Bosons in a Landau level at ν = 20 with V₀, V₂ and V₄ repulsion: bounds in the thermodynamic limit

Bosons are restricted to a Landau level of the infinite plane, at filling ν = 20. Pairs of relative angular momentum m have the energies V₀ = 1, V₂ = 0.5 and V₄ = 0.5, and the others none. The magnetic length is 1. Bound e, the least energy per particle of a translation-invariant state.

Bounds are rounded outwards (lower ones down, upper ones up). Gaps come from the printed numbers.

Uncorrelated bosons have e₀ = 2ν Σ V_m = 80. A condensate with one vortex per cell has e = ν Σ_G u(G) over the reciprocal lattice, with u = Σ V_m L_m(G²) exp(−G²/2) = (2 − 3 G² + (7/4) G⁴ − (1/3) G⁶ + (1/48) G⁸) exp(−G²/2). Averaged over translations, these bound e from above. Each u is taken at the unrounded G, and r collects the further shells and the rounding.
Triangular, G ≈ 0, 2.69, 4.67, 5.39: 20·[2 + 6·0.0738 + 6·0.0376 + 6·0.00400 + r] ≤ 53.849, with r ≈ 4×10⁻⁵.
Square, G ≈ 0, 2.51, 3.54, 5.01: 20·[2 + 4·0.0875 + 4·0.184 + 4·0.0141 + r] ≤ 63.153, with r ≈ 0.01522.

The pair projector on m has the Fourier transform 4π L_m(q²) exp(−q²/2), with Laguerre's L_m. A positive-definite interaction costs at least its Hartree energy less its self-energy, which for that projector is ν − (−1)^m per particle. Pairs with odd m don't occur, so their energies can be changed freely, and the others can be lowered. So use any pair energies w_m with w_m ≤ V_m for even m and P(x) = Σ w_m L_m(x) ≥ 0 for x = q² ≥ 0. Then e ≥ 19 Σ_even w_m + 21 Σ_odd w_m.
With w₀, …, w₃ = 1, 0.36, 0.5, 0, Σ w_m L_m(x) = 1.86 − 1.36 x + 0.5 x²/2!. An exact root count shows P ≥ 0, with a local minimum of 0.010 at q ≈ 1.65. So e ≥ 19·1.5 + 21·0.36 ≥ 36.060.
With w₀, …, w₇ = 1, 0.51, 0.5, 0.3, 0.28, 0.1, 0, −0.01, Σ w_m L_m(x) = 2.68 − 3.96 x + 3.87 x²/2! − 2.07 x³/3! + 0.43 x⁴/4! + 0.11 x⁵/5! − 0.07 x⁶/6! + 0.01 x⁷/7!. An exact root count shows P ≥ 0, with local minima of 0.0055 at q ≈ 1.30, 0.038 at q ≈ 2.69 and 13 at q ≈ 4.84. So e ≥ 19·1.78 + 21·0.9 ≥ 52.720.

The table gives nearly the best such bound, with w_m to six places, as more m are used, so its rows are separate certificates that can beat the more coarsely rounded working above. It also describes the dual optimum (uncertified): the rings where P = 0, which carry all its structure factor, and its pairs per particle in each channel, which would be 40 without correlations.
m ≤ | e ≥ | gap | first rings, q | pairs, m = 0, 2, … | time
1 | 19.000 | 133% | – | 19.0 | 0.1 s
3 | 36.186 | 68% | 1.65 | 31.1, 10.1 | 0.2 s
5 | 50.047 | 15% | 1.36, 2.75 | 29.7, 40.6, 0 | 0.4 s
7 | 52.878 | 3.7% | 1.30, 2.69, 4.80 | 24.4, 56.9, 0, 90.2 | 0.4 s
9 | 52.878 | 3.7% | 1.30, 2.69, 4.81 | 24.4, 56.9, 0, 90.2 | 0.4 s
13 | 52.962 | 3.4% | 1.30, 2.69, 4.71 | 24.1, 57.7, 0, 88.3 | 0.4 s
21 | 52.993 | 3.3% | 1.30, 2.69, 4.65 | 24.0, 58.0, 0, 87.7 | 0.6 s
33 | 52.993 | 3.3% | 1.30, 2.69, 4.65 | 23.9, 58.1, 0, 87.7 | 1 s
So 52.993 ≤ e ≤ 53.849, with the lower bound from the row m ≤ 21, whose own certificate isn't printed. Gaps are shares of e₀ − 53.849 = 26.151, and include the trial state's error.

Other fillings, with m ≤ 21:
ν | e ≥ | e ≤ | best state tried
2/3 | 0.967 | 1.795 | triangular
3/2 | 3.194 | 4.039 | triangular
3 | 7.227 | 8.078 | triangular
6 | 15.300 | 16.155 | triangular